Zero-point energy of ¹⁴N⁷⁹Br from local energies

The ³Σ⁻ state of ¹⁴N⁷⁹Br, not rotating and with electron spin ignored, is modelled in cm⁻¹ on the whole line by

H = −5.67 d²/dx² + V, V = 20560y² + 1500y³ + 1100y⁴, y = 1 − e⁻ˣ < 1.

Here x = 2(r − 1.794) for a bond length r in Å, and the reduced mass 11.893 u gives the kinetic coefficient K = 5.67. V was fitted to CCSD(T)/def2-TZVPP energies from 1.57 to 2.16 Å (rms error 2 cm⁻¹ about its unrounded minimum) and made to keep a single well outside that range; the rounded numbers define H.

Enclose the lowest eigenvalue E₀, and test the spectroscopic formulas for ¹⁴N⁷⁹Br against it. All claims are about this model, not about experiment.

Bounds, including any figure marked "at least", are rounded outwards (lower ones down, upper ones up). Slacks and percentages come from the printed numbers.

Expanding, V = 20560(x² − 0.927x³ + 0.5274x⁴ + …). Perturbation theory then gives levels Y₀₀ + ωₑ(v + ½) − ωₑxₑ(v + ½)², with ωₑ = 2√(5.67·20560) = 682.862212, ωₑxₑ = 4.651052 and Dunham's constant Y₀₀ = 0.055448.

A Morse curve D(y − η)² has levels (2v + 1)√(KD)(1 − η) − K(v + ½)². With D = 20078.9 and η = −0.00052, V minus that curve is about −0.005429 − 20.88y + 481.1y² + 1500y³ + 1100y⁴, which is at least −0.22 (lowest at y = 0.020). So

E₀ ≥ √(5.67·20078.9)·1.00052 − 5.67/4 − 0.22 ≥ 335.9.

For A = d/dx + W(y), H = K A†A + U with U = V − KW² + K(1 − y)dW/dy, so E₀ ≥ min U. A linear W repeats the Morse comparison. A term wy² in W would cancel the 1500y³ at w ≈ 2.20, and keeps U bounded below for |w| < √(1100/5.67) = 13.9. Take

W = −0.46358 + 60.22y + 2.19y²,
U ≈ 340.229 − 0.03643y − 15.28y² + 4.46y³ + 1073y⁴.

U has minima 340.175 at y = −0.085 and 340.174 at y = 0.083, so E₀ ≥ 340.17. That removes 97% of the Morse bound's slack. It is still 0.15 under the best upper bound below, 340.322893. In an uncertified grid solution the discarded K⟨A†A⟩ accounts for 0.00020 cm⁻¹, and the rest is the mean of U above the bound.

From above, take φ = exp(−59.85x − 60.3e⁻ˣ). Integrating by parts, 120.6⟨yⁿ⁺¹⟩ = (0.9 − n)⟨yⁿ⟩ + n⟨yⁿ⁻¹⟩, so ⟨y⟩ = 0.007463, ⟨y²⟩ = 0.0082856860, ⟨y³⟩ = 4.819×10⁻⁵ and ⟨y⁴⟩ = 0.00020527. The kinetic energy is 5.67·59.85/2, and

E₀ ≤ ⟨H⟩ ≈ 169.67475 + 170.35370 + 0.07228 + 0.22580, at most 340.3266.

The local energy Hφ/φ ≈ 340.75 − 34.19y − 56.63y² + 1500y³ + 1100y⁴ has variance σ² = 7.3806. Also V ≥ 20100(y + 0.001)² − 1, which puts E₁ above 1000. Temple's inequality, E₀ ≥ ⟨H⟩ − σ²/(E₁ − ⟨H⟩), then lowers ⟨H⟩ by 7.3806/(1000 − 340.3266) ≈ 0.01119, to E₀ ≥ 340.3153.

Now multiply φ by a polynomial F(y). Any positive ψ gives Barta's bound E₀ ≥ min Hψ/ψ, which is the factorization with W = −ψ′/ψ; a linear program chooses F for it. Temple's bound uses the F of lowest energy (Ritz's). Each slack is the distance below 340.322893, relative to the anharmonic shift |E₀ − ωₑ/2| = 1.11.

degree ≤ | Barta | slack | Temple | slack | Ritz (upper) | time
0 | −85.4 | 38400% | 340.3153 | 0.68% | 340.3266 | 200 ms
2 | 337.5 | 254% | 340.3160 | 0.62% | 340.3263 | 400 ms
4 | 339.97 | 32% | 340.322860 | 0.0030% | 340.322901 | 500 ms
6 | 340.300 | 2.1% | 340.322892 | 9.0×10⁻⁵% | 340.322893 | 800 ms
8 | 340.32211 | 0.071% | 340.322892 | 9.0×10⁻⁵% | 340.322893 | 1.4 s

Barta's certificate for degree ≤ 6 is F = 1 + 0.014064y + 0.04043y² − 0.6985y³ − 0.93y⁴ − 0.536y⁵ + 1.111y⁶. Its local energy dips to 340.3010 at y = −0.190, 340.3006 at y = −0.022 and 340.3006 at y = 0.129, while φ has an rms width of 0.091 in y. Sturm's theorem shows that neither F nor (H − 340.3)(Fφ)/φ has a root with y ≤ 1.

Barta's bound passes Temple's for φ alone at degree 8. For ¹⁴N⁷⁹Br the best enclosure is 340.322892 ≤ E₀ ≤ 340.322893 cm⁻¹. Hence ωₑ/2 = 341.43 is too high by at least 1.1, ωₑ/2 − ωₑxₑ/4 = 340.2683 is too low by at least 0.054 and ωₑ/2 − ωₑxₑ/4 + Y₀₀ = 340.323791 is too high by at least 0.00089.

Gaps and ratios use the printed bounds unless stated. Intermediate decimals and uncertified values are each rounded from full precision. The final lower bound is the table's at degree 6, and the worked certificates are lower rungs.